Second-order bounds on the occupation of π₄ in 1,2,4-oxadiazole

1,2,4-Oxadiazole, C₂H₂N₂O, is the planar ring O–N–CH–N–CH, numbered 1 to 5 in that order. The ring atoms lie on a circle in the yz plane, with z pointing from its centre to O1 and numbers increasing from +z towards +y, and outside bonds are radial. It has O1–N2 = 1.37, N2–C3 = 1.31, C3–N4 = 1.37, N4–C5 = 1.29, C5–O1 = 1.34 and C–H = 1.09 Å. Ĥ is the Coulomb Hamiltonian of 6 π electrons (30 more are frozen) in 5 orbitals: π₁² π₂² π₃² of Hartree–Fock (RHF) in cc-pVDZ, and the 2 virtual π combinations closest to the STO-3G space. Its rounded integrals define a finite-basis problem, not the continuum one. Energies are in Eh, with totals counted from E(RHF) = −260.609 Eh. The Fock levels are π₁ −0.689 (51% on O1), π₂ −0.472 (39% on N4), π₃ −0.408 (44% on N2), π₄ 0.193 (35% on C5) and π₅ 0.303. Percentages are uncertified weights of orbitals on atoms and, below, of vectors in excitations i → a of the RHF determinant (only the largest are listed).

ψ is the lowest of 50 ¹A′ states (in Cs), and A is the occupation of π₄, the number of electrons in that orbital. Operators are projected on these states. Enclose ⟨A⟩ in ψ with a width quadratic in the error of the trial states φ: Ritz vectors in the Hartree–Fock determinant's Krylov spaces. A sharp floor under the second level may be used. Bounds are rounded outwards. Widths are taken from the printed bounds; other table entries, intermediate steps and diagnostics use unrounded values.

As exceptions, shares of the width and ratios quoted in the text come from the printed numbers. The bound s on the sine of φ's angle to ψ is rounded up.

The one-electron matrix of A has the rounded eigenvalues 0 (×4), 1. Filling the unrounded ones from either end with 3 pairs gives A₋ = 0 ≤ A ≤ A₊ = 2. The second ¹A′ level (44% π₂ → π₄), rounded down, is β = 0.274. A verified Cholesky factorization of Ĥ − β plus a rank-one term proves that only ψ lies below it (this step needs the whole matrix, and is not timed below). Let E and a be the means in φ, r = (Ĥ − E)φ, σ = ‖r‖ and f = (A − a)φ. By Temple and Eckart, the sine of φ's angle to ψ is at most s = σ/√(σ² + (β − E)²).

For x ⊥ φ, subtracting [Ĥ, |x⟩⟨φ| − |φ⟩⟨x|] from A leaves ⟨A⟩ unchanged since ψ is an eigenstate (the hypervirial theorem). In φ, the mean becomes a′ = a − 2⟨r, x⟩ and the spread ρ = ‖f − Kx‖, where K is Ĥ − E projected off φ. Splitting ψ along and across φ then puts ⟨A⟩ between a′ ∓ 2sρ + s²(A∓ − a′ ∓ 2σ‖x‖), and solving Kx ≈ f removes the term linear in s.

Krylov 6 has E = −0.0557 and σ = 0.004710, so s = 0.004710/√(0.004710² + 0.3297²) ≈ 0.0143. It has a = 0.080663, ‖f‖ = 0.3568 and ⟨r, f⟩ = 0.000141. On f, K has mean 0.78071 and root mean square 0.82429, so the best multiple is x = (0.78071/0.82429²) f = 1.15 f, with ρ = 0.3568×√(1 − (0.78071/0.82429)²) ≈ 0.114. With x minimizing ρ among m vectors f, Kf, …:
m | ms | ρ | ‖x‖ | a′ | 2sρ | lower | upper
0 | – | 0.357 | 0 | 0.080663 | 0.0102 | 0.070 | 0.092
1 | 0.1 | 0.114 | 0.410 | 0.080339 | 0.00327 | 0.0770 | 0.0841
2 | 0.3 | 0.0454 | 0.496 | 0.080368 | 0.00130 | 0.0790 | 0.0821
4 | 0.6 | 0.0122 | 0.528 | 0.080467 | 0.000350 | 0.0800 | 0.0813
8 | 0.9 | 0.000488 | 0.534 | 0.080554 | 1.39×10⁻⁵ | 0.08052 | 0.08097
16 | 1 | 7.36×10⁻⁷ | 0.534 | 0.080553 | 2.10×10⁻⁸ | 0.08053 | 0.08095

At m = 8 the bounds are 0.080554 − 1.39×10⁻⁵ − 0.000204×(0.081 + 0.0050) and 0.080554 + 1.39×10⁻⁵ + 0.000204×(1.919 + 0.0050). The two terms in ρ are then 6.2% of the width, against 93% at m = 0. The last x is 64% π₃² → π₄², 11% π₂ π₃ → π₄ π₅ and 6.1% π₃ → π₄, and its largest contributions to a′ − a are −0.00064 (π₃² → π₄²), 0.00037 (π₃ → π₄) and −0.00011 (π₂ π₃ → π₄ π₅).

Diagonalization gives 0.080588, from which these errors are counted. Each row uses the first m within 15% of its best width, and the last column divides its width by 0.0806, the distance from RHF's 0 to the uncertified true 0.0806 (A₋ or A₊ marks a bound no better than that):
φ | dimension | σ | s | error of a | of the last a′ | width at m = 0 | m used | lower | upper | relative width
RHF | 1 | 0.219 | 0.624 | −0.081 | −0.081 | 0.78 | 0 | A₋ | 0.78 | 9.7
Krylov 2 | 2 | 0.0810 | 0.243 | −0.028 | −0.011 | 0.31 | 4 | 0.05 | 0.20 | 1.9
Krylov 4 | 4 | 0.0183 | 0.0555 | −0.0047 | −0.00061 | 0.084 | 8 | 0.0796 | 0.0860 | 0.079
Krylov 6 | 6 | 0.00471 | 0.0143 | 7.5×10⁻⁵ | −3.4×10⁻⁵ | 0.022 | 8 | 0.08052 | 0.08097 | 0.0056
Krylov 8 | 8 | 0.000846 | 0.00257 | 7.3×10⁻⁵ | −9.7×10⁻⁷ | 0.0038 | 16 | 0.080586 | 0.080600 | 0.00017

For RHF the commutator gains less than 15%. From Krylov 2 to Krylov 8, s falls 95-fold, the plain width 82-fold and the corrected one 11000-fold. The largest changes of occupation from RHF are π₁ −0.016, π₂ −0.040, π₃ −0.080, π₄ +0.081 and π₅ +0.056 (uncertified).